Hyperradial lower bounds for the N–N–N trimer, with and without a three-body force

Three point particles, N–N–N (N is a nucleon with a spin-averaged force), are at rest in the continuum with no orbital angular momentum, symmetric in their positions. They have ħ²/2m = 20.735, and the model potential
v(r) = 2000 exp(−5r) − 817 exp(−2.5r).
A three-body term W exp(−ρ²) depends on the hyperradius, ρ² = Σ|rᵢ − R|², where R is the centre of mass. Energies are in MeV and lengths in fm. Bound the ground-state energy E for W = −70, 0 and 20.

Bounds are rounded outwards (lower ones down, upper ones up), with Hall–Post levels rounded down and the K = 0 averages up. Gaps come from the printed numbers.

Pairs. With its coefficients rounded (the levels use them unrounded), an exact identity for the kinetic energy reads 27.65 (p₁₂² + p₁₃² + p₂₃²), with p₁₂ = (p₁ − p₂)/2 and likewise (Hall–Post). The pairs' lowest levels then give E ≥ 3 × (−5.70) = −17.10 for W ≥ 0, and a negative W can be added at its full depth.

The hyperradial bound. At fixed ρ, let U(ρ) be the lowest level of 20.735(ℒ² + 15/4)/ρ² + Σv, where the hyperangular Laplacian ℒ² is K(K + 4) on harmonics of degree K. Replacing that operator by U can only lower H, so E is above the lowest level of −20.735 d²/dρ² + U plus the three-body term. Truncating the harmonics would overestimate U. Instead, the harmonics left out lend their excess kinetic energy to the pairs, a share γ to each. With P the projector on those kept, v becomes the Schur complement [P(v + γ)⁻¹P]⁻¹ − γ, which underestimates U. Any fixed K fails far out. There one cuts a cap around each pair's collisions, with Neumann edges, and solves that pair alone, which holds for all larger ρ too. Below, the average over shapes is an uncertified overestimate of U, and the rest are lower bounds; a dash leaves it to the caps.
ρ | K = 0 average | K ≤ 6 | K ≤ 16 | K ≤ 36 | K ≤ 96 | caps
0.5 | 235.3 | 229.2 | 229.8 | 229.8 | 229.8 | −250.4
0.7 | −4.74 | −12.11 | −10.85 | −10.84 | −10.84 | −250.4
1 | −64.86 | −70.80 | −68.52 | −68.49 | −68.49 | −250.4
1.3 | −52.96 | −57.48 | −54.66 | −54.59 | −54.59 | −246.8
1.7 | −31.07 | −35.16 | −32.45 | −32.28 | −32.28 | −138.0
2.3 | −12.94 | −18.74 | −15.67 | −15.23 | −15.22 | −64.66
3.2 | −3.56 | – | −7.66 | −6.85 | −6.81 | −24.56
5 | 0.06 | – | −4.58 | −3.08 | −2.84 | −7.46
8 | 0.46 | – | – | −2.04 | −1.42 | −2.89
15 | 0.23 | – | – | – | −1.04 | −1.08
40 | 0.05 | – | – | – | – | −0.61
The well's bottom is at least −68.84, near ρ = 0.99. Concavity in v carries the bounds between grid points, and the radial problem uses a fine step function below them, or below the 15/4 term plus Σ min v where that is higher.

Lower bounds on E, each with its gap to the best upper bound (under Results), relative to that bound's size. Except for Hall–Post, a time covers only that row's new bounds on U, without the radial problem:
method | W = −70 | W = 0 | W = 20 | time
Hall–Post | −87.10 (253%) | −17.10 (16%) | −17.10 (35%) | 0.02 s
caps and min v | −152 (516%) | −139 (842%) | −136 (976%) | 7.0 s
K ≤ 6 | −38.4 (56%) | −34.1 (131%) | −33.3 (163%) | 1.8 s
K ≤ 16 | −25.22 (2.2%) | −15.42 (4.5%) | −13.36 (5.7%) | 2.5 s
K ≤ 36 | −25.03 (1.5%) | −15.11 (2.4%) | −12.99 (2.8%) | 3.7 s
K ≤ 96 | −25.02 (1.4%) | −15.10 (2.3%) | −12.98 (2.7%) | 9.1 s
At W = 0 the hyperradial bound passes Hall–Post at K ≤ 16.

Temple's bound is not used, as ⟨H²⟩ was not available in closed form. Upper bounds ⟨H⟩ come from sums of correlated Gaussians, each timed from an already tuned start:
W | Gaussians | ⟨H⟩ | time
−70 | 16 | −24.67 | 0.8 s
−70 | 48 | −24.67 | 13 s
0 | 16 | −14.76 | 1.1 s
0 | 48 | −14.76 | 12 s
20 | 16 | −12.64 | 1 s
20 | 48 | −12.64 | 11 s

Results. The deepest pair is in [−0.5530, −0.5529]. For W = −70, −25.02 ≤ E ≤ −24.67 (the trial state's rms ρ is 1.72); a function of ρ alone reaches −22.6. For W = 0, −15.10 ≤ E ≤ −14.76 (the trial state's rms ρ is 2.09); a function of ρ alone reaches −12.8. For W = 20, −12.98 ≤ E ≤ −12.64 (the trial state's rms ρ is 2.22); a function of ρ alone reaches −10.6.